Nine bosons on Haldane's sphere at 2l = 15 with V₀ repulsion

N = 9 bosons share the 16 orbitals of one Landau level on a sphere, a finite shell with l = 15/2. That is one flux quantum below the value 2l = 2 N − 2 of Laughlin's ν = 1/2 state. With n_m the number of pairs of angular momentum 2l − m (m even), and Haldane's pseudopotentials V_m as coefficients,
H = n₀.
Bound the ground-state energy E.

After allowing for any numerical error, bounds are rounded outwards (lower ones down, upper ones up). Gaps come from the printed numbers.

The 8 numbers n_m ≥ 0 sum to 36. Spread evenly over the pair states they give 8.21, the mean energy of all 1,307,504 states. The occupations 1000400000030001 of the L_z orbitals give E ≤ 3.86. An unrestricted condensate (70 ms) gives E ≤ 5.17. The best vector in 30,441 occupation states (0.8 s) gives E ≤ 0.71. Gaps to the best upper bound are given as shares of the 7.50 gained below that mean.

Minimizing ⟨H⟩ over mean n_m, under conditions that every state obeys, bounds E from below. The rank-k density multipole has the square G_k = 9 + 2 Σ R_k(m) n_m ≥ 0, where the 6j symbol in R_k(m) = 16(−1)^m{15/2 15/2 15−m; 15/2 15/2 k} makes it a polynomial in x = (15 − m)(16 − m)/127.5 − 1: R₁ = x, R₂ = (255 x² + 2 x − 85)/168.
The G_k with k ≤ 3 leave the bound at the trivial 0. So does the full linear program, which leaves a gap of 9.5%.

In all, 0.00 ≤ E ≤ 0.71. The lower bound doesn't even rule out a zero-energy state.

The mean n_m at each optimum, and the structure factor from all the unrounded n_m (uncertified):
m | x | spread evenly | linear program | best trial
0 | 0.88 | 8.21 | 0 | 0.71
2 | 0.43 | 7.15 | 13.82 | 11.46
4 | 0.04 | 6.09 | 0 | 6.33
6 | −0.29 | 5.03 | 15.57 | 6.07
8 | −0.56 | 3.97 | 0 | 4.83
10 | −0.76 | 2.91 | 2.72 | 3.47
12 | −0.91 | 1.85 | 1.13 | 2.19
14 | −0.98 | 0.79 | 2.77 | 0.95
G_k/9 for k = 1, …, 12, linear program: 0, 0, 0.22, 1.05, 0, 2.44, 3.04, 1.78, 0, 1.42, 2.32, 1.76.
Best trial: 0.04, 0.12, 0.34, 0.75, 1.32, 1.74, 1.81, 1.69, 1.57, 1.52, 1.54, 1.56.

With the same H and other fluxes, these conditions give only E ≥ 0, and the upper bounds are 1.73 at 2l = 13, 1.19 at 2l = 14, 0.71 at 2l = 15 and 0.01 at 2l = 16.
The cusp E(14) + E(16) − 2E(15) lies between −1.42 and 1.20, which leaves its sign open.